Sturmian bounds for H₉⁸⁺ as a piece of the square lattice

Nuclei 1–9, each of charge 1, are fixed in the xy plane at (0,0), (0,2), (1,0), (1,1), (1,2), (2,0), (2,2), (3,0) and (3,2), in units of 0.6. An electron in ℝ³, at distances r₁, …, r₉ from them, has H = −½Δ − 1/r₁ − … − 1/r₉ in atomic units. We enclose its ground energy E.

Bounds are rounded outwards (lower ones down, upper ones up), and the ratios Mv/v up for E's lower bound and down for its upper one. Gaps and percentages of −E come from the printed bounds.

The point group C₂v makes the sites within {1,2}, {3,5}, {6,7} and {8,9} equivalent. The table gives the distances Rᵢⱼ, the potential of the other charges Zⱼ, and ⟨H⟩ (rounded up) in each nucleus's own 1s orbital. Distances, overlaps and matrices are shown rounded, but used unrounded.
site | to 1,2 | to 3,5 | to 4 | to 6,7 | to 8,9 | Σ Zⱼ/Rᵢⱼ | 1s energy
1 | 1.2 | 0.6, 1.34 | 0.849 | 1.2, 1.70 | 1.8, 2.16 | 6.86 | −5.59
3 | 0.6, 1.34 | 1.2 | 0.6 | 0.6, 1.34 | 1.2, 1.70 | 8.75 | −6.21
4 | 0.849 (×2) | 0.6 (×2) | – | 0.849 (×2) | 1.34 (×2) | 9.54 | −6.59
6 | 1.2, 1.70 | 0.6, 1.34 | 0.849 | 1.2 | 0.6, 1.34 | 8.26 | −6.12
8 | 1.8, 2.16 | 1.2, 1.70 | 1.34 | 0.6, 1.34 | 1.2 | 6.43 | −5.44
Site 4 gives E ≤ −6.59, and merging all 9 units of charge gives E ≥ −40.5.

In the inner product of −½Δ + k²/2, k/rᵢ = Σₙ Pᵢₙ/n, where Pᵢₙ projects on the n² Sturmians of shell n about site i (hydrogen orbitals, all with exponent k). So H ≥ −k²/2 exactly when K = Σ ZᵢPᵢₙ/n is at most k (Birman–Schwinger). Past shell N, replacing 1/n by 1/(N+1) raises K and gives a lower bound on E, while replacing it by 0 gives an upper bound. As Σₙ Pᵢₙ = 1, either leaves a finite matrix.

For N = 1, K ≤ 4.5 + ½Σ ZᵢPᵢ₁, and that sum's nonzero eigenvalues are those of Mᵢⱼ = S(Rᵢⱼ)Zⱼ, with the overlap S(R) = (1+kR)e^(−kR). For a positive v, the top one lies between the least and greatest (Mv)ᵢ/vᵢ (Collatz–Wielandt). At k = 5.3, S(0.6) = 0.174, S(0.849) = 0.061, S(1.2) = 0.013, S(1.34) = 0.0066, S(1.70) = 0.0012, S(1.8) = 0.00076 and the rest are under 0.0005. Here are M, with its columns summed over equivalent sites, and a v:
M | 1,2 | 3,5 | 4 | 6,7 | 8,9 | v | Mv/v
1 | 1.013 | 0.180 | 0.061 | 0.014 | 0.001 | 2 | 1.269
3 | 0.180 | 1.013 | 0.174 | 0.180 | 0.014 | 2 | 1.555
4 | 0.122 | 0.348 | 1 | 0.122 | 0.013 | 2 | 1.600
6 | 0.014 | 0.180 | 0.061 | 1.013 | 0.180 | 2 | 1.359
8 | 0.001 | 0.014 | 0.007 | 0.180 | 1.013 | 1 | 1.417
So K ≤ 4.5 + 1.600/2 ≤ 5.3, and E ≥ −14.045.
For the upper bound, K ≥ Σ ZᵢPᵢ₁. At k = 2.75, S(0.6) = 0.509, S(0.849) = 0.323, S(1.2) = 0.159, S(1.34) = 0.117, S(1.70) = 0.053, S(1.8) = 0.042 and S(2.16) = 0.018. Here are M, with its columns summed over equivalent sites, and a v:
M | 1,2 | 3,5 | 4 | 6,7 | 8,9 | v | Mv/v
1 | 1.159 | 0.626 | 0.323 | 0.212 | 0.060 | 4 | 2.973
3 | 0.626 | 1.159 | 0.509 | 0.626 | 0.212 | 6 | 2.797
4 | 0.646 | 1.018 | 1 | 0.646 | 0.234 | 7 | 2.804
6 | 0.212 | 0.626 | 0.323 | 1.159 | 0.626 | 5 | 2.907
8 | 0.060 | 0.212 | 0.117 | 0.626 | 1.159 | 3 | 2.979
So K reaches 2.797 ≥ 2.75, and E ≤ −3.78125.

More shells, with k tuned, give these bounds in interval arithmetic. Only functions invariant under C₂v are needed, as the ground state is positive.
N | functions | tail 9/(N+1) | lower | upper | gap/(−E) | time
1 | 5 | 9/2 | −13.8 | −3.9 | 111% | 20 ms
2 | 19 | 3 | −9.79 | −6.27 | 39% | 10 ms
3 | 47 | 9/4 | −9.11 | −7.91 | 13% | 20 ms
4 | 93 | 9/5 | −8.99 | −8.65 | 3.8% | 20 ms
6 | 258 | 9/7 | −8.946 | −8.899 | 0.53% | 60 ms
8 | 550 | 1 | −8.939 | −8.923 | 0.18% | 0.2 s
12 | 1659 | 9/13 | −8.9354 | −8.9307 | 0.053% | 4.9 s
From N = 8 to 12 the gap falls like N^−3.0. The upper bound passes site 4's −6.59 by N = 3. An uncertified Ritz calculation in 423 Gaussians gives −8.9333.

A cut only misprices the weight beyond it. Here, uncertified, are the N = 12 trial state's weights ⟨Pᵢₙ⟩ in percent, the Gaussians' ⟨1/rᵢ⟩ = −∂E/∂Zᵢ, and the same derivative of the N = 2 lower bound.
site | n=1 | 2 | 3 | 4 | 5 | 6 | n>6 | ⟨1/rᵢ⟩ | at N=2
1 | 7.4 | 25.8 | 37.2 | 21.5 | 5.3 | 1.3 | 1.5 | 1.05 | 1.38
3 | 24.9 | 39.0 | 25.3 | 8.0 | 1.5 | 0.6 | 0.7 | 1.47 | 1.83
4 | 47.6 | 40.1 | 10.7 | 0.7 | 0.5 | 0.1 | 0.3 | 1.89 | 2.20
6 | 16.9 | 34.3 | 32.3 | 12.5 | 2.3 | 0.8 | 0.9 | 1.29 | 1.55
8 | 3.2 | 14.3 | 30.8 | 31.2 | 14.0 | 3.4 | 3.1 | 0.850 | 1.18
So ⟨−½Δ⟩ ≈ −8.933 + 2×1.05 + 2×1.47 + 1.89 + 2×1.29 + 2×0.850 ≈ 2.3. Cutting only some sites from 8 shells to 2 drops the lower bound from −8.939 to −9.292 for {8,9} (4.0% of −E), −9.123 for {1,2} (2.1%), −9.039 for {6,7} (1.1%), −9.005 for {3,5} (0.74%) and −8.946 for {4} (0.078%).

Multiplying every length by t, at N = 8, with the nuclear repulsion U ≥ 35.06/t:
t | E | gap/(−E) | E + U at least
0.25 | [−21.7609, −21.7514] | 0.044% | 118
0.5 | [−14.528, −14.517] | 0.076% | 55.5
0.75 | [−11.024, −11.011] | 0.12% | 35.7
1 | [−8.939, −8.923] | 0.18% | 26.1
1.25 | [−7.549, −7.529] | 0.27% | 20.4
1.5 | [−6.552, −6.529] | 0.35% | 16.8
2 | [−5.213, −5.181] | 0.62% | 12.3
E rises with t (Lieb–Simon), so each row's lower bound holds out to the next, starting from −40.5 at t = 0. That keeps E + U above hydrogen's −0.5 for all t ≤ 2.